Quantum bond vibrations in a C₂₂H₁₂ skeleton with six six-membered rings

In a Su–Schrieffer–Heeger model without Coulomb terms, 22 π electrons in all, each of spin ½, move on 22 carbon atoms, bonded along 1–2–3–4–5–6–1, 2–22–21–11–12–13–14–15–16–17–18–19–20–7–8–9–10–11, 3–10, 4–7, 8–17, 9–14. The one-electron matrix h has −t on each of the 27 bonds, and each t is the coordinate of its own untruncated oscillator, with the potential (t − 1)²/κ and the quantum ω. In units of an unstrained bond's hopping, κ = 1 and ω = 0.05. Enclose the ground energy E, counted from the free oscillators' zero-point energy.

Bounds are rounded outwards (lower ones down, upper ones up), and both terms of a bond's energy are rounded so as to lower it. The tables' gaps come from the printed numbers.

At t = 1, det(x + h) = (x − 1)²(x + 1)²(x⁹ − 3x⁸ − 8x⁷ + 27x⁶ + 16x⁵ − 74x⁴ − 2x³ + 68x² − 8x − 14)(x⁹ + 3x⁸ − 8x⁷ − 27x⁶ + 16x⁵ + 74x⁴ − 2x³ − 68x² − 8x + 14). The occupied Hückel levels are −2.639, −2.199, −2.080, −1.613, −1.600, −1.353, −1.105, −1.000, −1.000, −0.684, −0.439, which before rounding give −31.425. A Lewis structure that doubles 1–6, 2–22, 3–10, 4–5, 7–20, 8–17, 9–14, 11–21, 12–13, 15–16, 18–19, at t = 2, gives E ≤ −11·3 = −33.

At any geometry the electrons' energy is at least −tr|X|, with X = h − μ, and tr|X| ≤ tr(A + XA⁻¹X)/2 for every matrix A > 0. That is quadratic in the t's, so H lies above a set of softened harmonic oscillators. For μ = 0 and a diagonal A, each atom adds −A/2. A bond gains −ct², with c the mean of 1/A on its two atoms, and its ground energy is −c/(1 − κc) + (ω/2)(√(1 − κc) − 1).
A = 2.6, as in McClelland's bound, gives E ≥ −22·1.3 − 27(0.625 + 0.0054) = −45.6208. Better, take A = 2.4 on the twelve atoms with two bonds and 2.8 on the ten atoms with three bonds:
seven bonds of type 2–2: c = 5/12, 1 − κc = 7/12, energy −0.7143 − 0.006
ten bonds of type 2–3: c = 65/168, 1 − κc = 103/168, energy −0.6311 − 0.0055
ten bonds of type 3–3: c = 5/14, 1 − κc = 9/14, energy −0.5556 − 0.005
So E ≥ −(12·2.4 + 10·2.8)/2 − 7·0.7203 − 10·0.6366 − 10·0.5606 = −45.4141.

From above, relaxing the bonds to t = 1 + κp, with p the bond order, moves the levels to −4.08, −3.48, −3.29, −2.61, −2.52, −2.18, −1.70, −1.65, −1.62, −1.15, −0.82, at an elastic cost of 9.433. From the unrounded levels, that determinant gives E ≤ −40.809, and mixing in states with one phonon and one electron–hole pair gives E ≤ −40.864 (40 ms). The unrounded levels' HOMO–LUMO gap goes from 0.878 to 1.647. The tables give upper minus lower bound relative to the upper bound's gain over Hückel, here 9.439. The choice A = |X|, with μ at the Fermi level, makes the inequality exact at one geometry. At the relaxed one its diagonal is 2.12, 2.47, 2.43, 2.43, 2.12, 2.22, 2.43, 2.43, 2.42, 2.42, 2.45, 2.15, 2.15, 2.45, 2.16, 2.14, 2.47, 2.12, 2.22, 2.12, 2.16, 2.14. The first two rows are worked above, and each later bound is a separate certificate with a full matrix A.
A | E ≥ | gap
a number | −45.6208 | 50%
by number of bonds | −45.4141 | 48%
|X| with every t ≈ 1.58 | −41.346 | 5.1%
|X| at the relaxed geometry | −41.028 | 1.7%
optimized (7 ms) | −41.027 | 1.7%

At the relaxed geometry the comparison potential touches the true one and is convex, so for classical nuclei that geometry is the global minimum (to 10⁻⁶ in energy). The optimized A leaves frequencies of 0.55 to 0.80 times ω. Against the determinant it loses 0.218, 0.63% of that in the potential's minimum and 99.37% in zero-point energy, while the phonon admixture gains 0.055. Uncertified:
bonds | Hückel p | relaxed t | mean t in the lower bound
1–2, 17–18 | 0.58 | 1.58 | 1.58
1–6, 18–19 | 0.69 | 1.70 | 1.70
2–3, 8–17 | 0.53 | 1.56 | 1.56
2–22, 16–17 | 0.51 | 1.46 | 1.46
3–4, 7–8 | 0.54 | 1.54 | 1.54
3–10, 8–9 | 0.52 | 1.48 | 1.48
4–5, 7–20 | 0.63 | 1.66 | 1.65
4–7 | 0.43 | 1.37 | 1.37
5–6, 19–20 | 0.65 | 1.63 | 1.63
9–10 | 0.52 | 1.51 | 1.51
9–14, 10–11 | 0.54 | 1.59 | 1.58
11–12, 13–14 | 0.55 | 1.53 | 1.53
11–21, 14–15 | 0.52 | 1.47 | 1.47
12–13 | 0.73 | 1.76 | 1.75
15–16, 21–22 | 0.76 | 1.81 | 1.80

one change | range of relaxed t | E ≥, relaxed A | E ≥, optimized A | E ≤ | gap
ω = 0.03 | as above | −40.941 | −40.940 | −40.842 | 1.0%
ω = 0.3 | as above | −42.119 | −42.074 | −41.100 | 10%
ω = 0.5 | as above | −42.991 | −42.874 | −41.257 | 16%
ω = 1 | as above | −45.173 | −44.765 | −41.571 | 31%
κ = 0.1 | 1.04 to 1.08 | −32.388 | −32.388 | −32.367 | 2.2%
κ = 0.2 | 1.08 to 1.15 | −33.350 | −33.350 | −33.310 | 2.1%
κ = 0.3 | 1.12 to 1.23 | −34.311 | −34.311 | −34.252 | 2.1%
κ = 1.2 | 1.43 to 1.99 | −42.948 | −42.947 | −42.759 | 1.7%
κ = 1.5 | 1.51 to 2.25 | −45.833 | −45.831 | −45.608 | 1.6%